Bounds on the spin states of a tetrahedron of two-orbital ions with three electrons

The cluster has eight orbitals and three electrons, with model parameters in eV:
- ions A, B, C and D: orbitals a and b at ε = 0; U = 5, J = 0.8
Each atom has Σ εᵢnᵢ + U Σ nᵢ↑nᵢ↓, plus Kanamori's (U − 5J/2)nᵢnⱼ − 2J Sᵢ·Sⱼ + J(c†ᵢ↑c†ᵢ↓cⱼ↓cⱼ↑ + h.c.) for each pair of its orbitals. The hopping −t Σσ (c†ᵢσ cⱼσ + h.c.) has t = 0.2 for A(a)–B(a), B(a)–C(a), C(a)–D(a), A(a)–D(a), A(a)–C(a) and B(a)–D(a); t = 0.05 for A(b)–B(b), B(b)–C(b), C(b)–D(b), A(b)–D(b), A(b)–C(b) and B(b)–D(b).

E(S) is this finite model's lowest energy with total spin S. Which spin is lowest, and how much of the Hilbert space does a proof need?

Bounds are rounded outwards (lower ones down, upper ones up, after a tiny safety margin that can shift even round values). Differences and percentages come from the printed numbers.

Write n(s) for an atom with n electrons and spin s. The atomic multiplets used below are
- A, B, C and D: 0(0) at 0; 1(1/2) at 0; 2(1) at 2.6; 2(0) at 4.2 and 5.8; 3(1/2) at 11

Sort the states of spin S into classes by the multiplet on each atom, merging classes that differ by a symmetry of the bond pattern. If a state's parts have lengths xₖ, then ⟨H⟩ ≥ Σ fₖxₖ² − 2Σ τₖₗxₖxₗ, where fₖ is class k's atomic energy and τₖₗ, for l < k, is the norm of the hopping between two classes. So this comparison matrix's lowest eigenvalue bounds E(S) from below. H also conserves the parity of the electron count in each of {A(a), B(a), C(a), D(a)} and {A(b), B(b), C(b), D(b)}, so each parity sector can have its own matrix, and E(S) is at least the least of their bounds. Numerically a lowest state lies in (even, odd) for S = 1/2 and (odd, even) for S = 3/2. There the matrix has five classes for S = 1/2 and two classes for S = 3/2. Hopping within a class lowers f by the amount shown.

class | A B C D | f | τ to earlier rows, S = 1/2 | τ to earlier rows, S = 3/2 | x² at the bound, S = 1/2 | true weight
1 | 1(1/2) 1(1/2) 1(1/2) 0(0) | 0 | 0.450 within | 0.250 within | 0.955 | 0.956
2 | 2(1) 1(1/2) 0(0) 0(0) | 2.6 | 0.433 to 1, 0.425 within | 0.456 to 1, 0.261 within | 0.027 | 0.027
3 | 2(0) 1(1/2) 0(0) 0(0) | 4.2 | 0.472 to 1, 0.179 to 2, 0.432 within | no such state | 0.013 | 0.012
4 | 2(0) 1(1/2) 0(0) 0(0) | 5.8 | 0.416 to 1, 0.173 to 2, 0.103 to 3, 0.112 within | no such state | 0.005 | 0.005
5 | 3(1/2) 0(0) 0(0) 0(0) | 11 | 0.424 to 2, 0.252 to 3, 0.0612 to 4 | no such state | 0.00008 | 0.00007

With their entries unrounded, the matrices' lowest eigenvalues are at least −0.6087 and −0.3279. Next, keep all states below a cut in f. Alone they give an upper bound. Keeping their coupling to the rest, whose own block is replaced by floors from its comparison matrix, gives a lower bound. For S = 1/2 the cuts keep 64, 88 and 160 of 168 states. The last row is a verified diagonalization, and the others took 0.1 s in all.

method | E(1/2) | E(3/2)
classes by charge alone | ≥ −0.655 | ≥ −0.333
classes by multiplet | ≥ −0.623 | ≥ −0.333
classes by multiplet and parity | ≥ −0.609 | ≥ −0.328
cut at 1 eV | [−0.609, −0.449] | [−0.328, −0.249]
cut at 3 eV | [−0.607, −0.519] | [−0.327, −0.326]
cut at 6 eV | [−0.604, −0.602] | [−0.327, −0.326]
all states | [−0.6032, −0.6031] | [−0.3268, −0.3267]

For S = 1/2 the multiplet bound in the sector shown misses the last row's upper end by 0.0056 eV, or 0.93% of |E(1/2)|, which measures the gain from hopping. Making the true state's couplings between classes all negative changes nothing, so the slack comes from its parts not attaining the norms and floors. The ground state is a doublet, and the quartet is 276.3 to 276.5 meV higher. Given its upper bound, the rows down to classes by charge alone already exclude the other spin shown.

With every hopping scaled, the bound by multiplet and parity and a numerical eigenvector give these brackets.

factor | E(1/2) | E(3/2) | width/|E(1/2)|
0.25 | [−0.12232, −0.12212] | [−0.06749, −0.06746] | 0.16%
0.5 | [−0.26461, −0.26360] | [−0.14485, −0.14469] | 0.38%
1.5 | [−1.026, −1.010] | [−0.5446, −0.5415] | 1.6%
2 | [−1.504, −1.474] | [−0.7895, −0.7834] | 2.0%